The best order of 6 unequal screened charges in a quartic well

6 classical particles move on the x axis: 5 of kind A (charge q = 3, trap energy 0.75x⁴) and 1 of kind B (charge q = 4, trap energy x⁴). A pair at distance r adds qq′ exp(−r)/r. Find the order in the ground state, and enclose its energy E₀.

Bounds, including the cost of other orders, are rounded outwards (lower ones down, upper ones up), and the closest rival's energy down and its slack up. Percentages come from the printed bounds.

In a fixed order each pair energy is convex in x′ − x, so it lies above its tangent at trial positions, a constant force qq′ e⁻ʳ(1 + r)/r². The particles then decouple. With G the net force on one from the others, minimizing qx⁴/4 − Gx gives E ≥ E_trial − Σ [qx⁴/4 − Gx + ¾(G⁴/q)^(1/3)] for that whole order. Take AAAABA at −1.844, −1.133, −0.435, 0.277, 1.054, 1.839. For each later particle, a row gives the distance, the pair energy and the force on that particle.
A₁ | 0.711, 6.2171, 14.961 | 1.409, 1.561, 2.669 | 2.121, 0.5088, 0.749 | 2.898, 0.2283, 0.307 | 3.683, 0.0615, 0.078
A₂ | 0.698, 6.4158, 15.607 | 1.41, 1.5584, 2.664 | 2.187, 0.6159, 0.898 | 2.972, 0.155, 0.207
A₃ | 0.712, 6.2022, 14.913 | 1.489, 1.8181, 3.039 | 2.274, 0.4073, 0.586
A₄ | 0.777, 7.1009, 16.24 | 1.562, 1.2084, 1.982
B₅ | 0.785, 6.9725, 15.855
particle | G | qx³ | slack
A₁ | −18.764 | −18.811 | 3.56×10⁻⁵
A₂ | −4.415 | −4.363 | 0.000116
A₃ | −0.262 | −0.247 | 6.57×10⁻⁵
A₄ | 0.104 | 0.064 | 0.00104
B₅ | 4.629 | 4.684 | 0.000112
A₆ | 18.708 | 18.658 | 4.09×10⁻⁵
The rows' pair energies sum to 8.5767 + 8.7451 + 8.4276 + 8.3093 + 6.9725, and the trap adds 19.7511. The minimum for AAAABA is therefore in [60.7808, 60.7823].

trial for AAAABA | lower | upper | gap/E₀
equal spacing 0.7 from −1.75, matched to the equilibrium | 54.4 | 61.6 | 12%
equilibrium rounded to 0.1 | 56.1 | 61.1 | 8.2%
equilibrium rounded to 0.01 | 59.7 | 60.8 | 1.8%
equilibrium rounded to 0.001 | 60.7808 | 60.7823 | 0.0025%

The closest rival, AAABAA, taken at −1.842, −1.131, −0.429, 0.358, 1.131, 1.844, has the unbalanced forces −0.023, 0.054, −0.048, 0.001, 0.026, −0.017, so it can't go below its energy less its slack, 60.8725 − 0.0009 = 60.8716. Certifying all 3 orders (up to reflection) at their equilibria, in interval arithmetic, took under 0.01 s.
rank | order | spacings | E, at least
1 | AAAABA | 0.71, 0.70, 0.71, 0.78, 0.79 | 60.78219
2 | AAABAA | 0.71, 0.70, 0.79, 0.77, 0.71 | 60.8725
3 | AAAAAB | 0.71, 0.70, 0.71, 0.70, 0.77 | 61.078
The first equilibrium's energy is at most 60.78220. So 60.78219 ≤ E₀ ≤ 60.78220, and the ground state is AAAABA. Any inequivalent order costs at least 0.090 more, about 0.15% of E₀.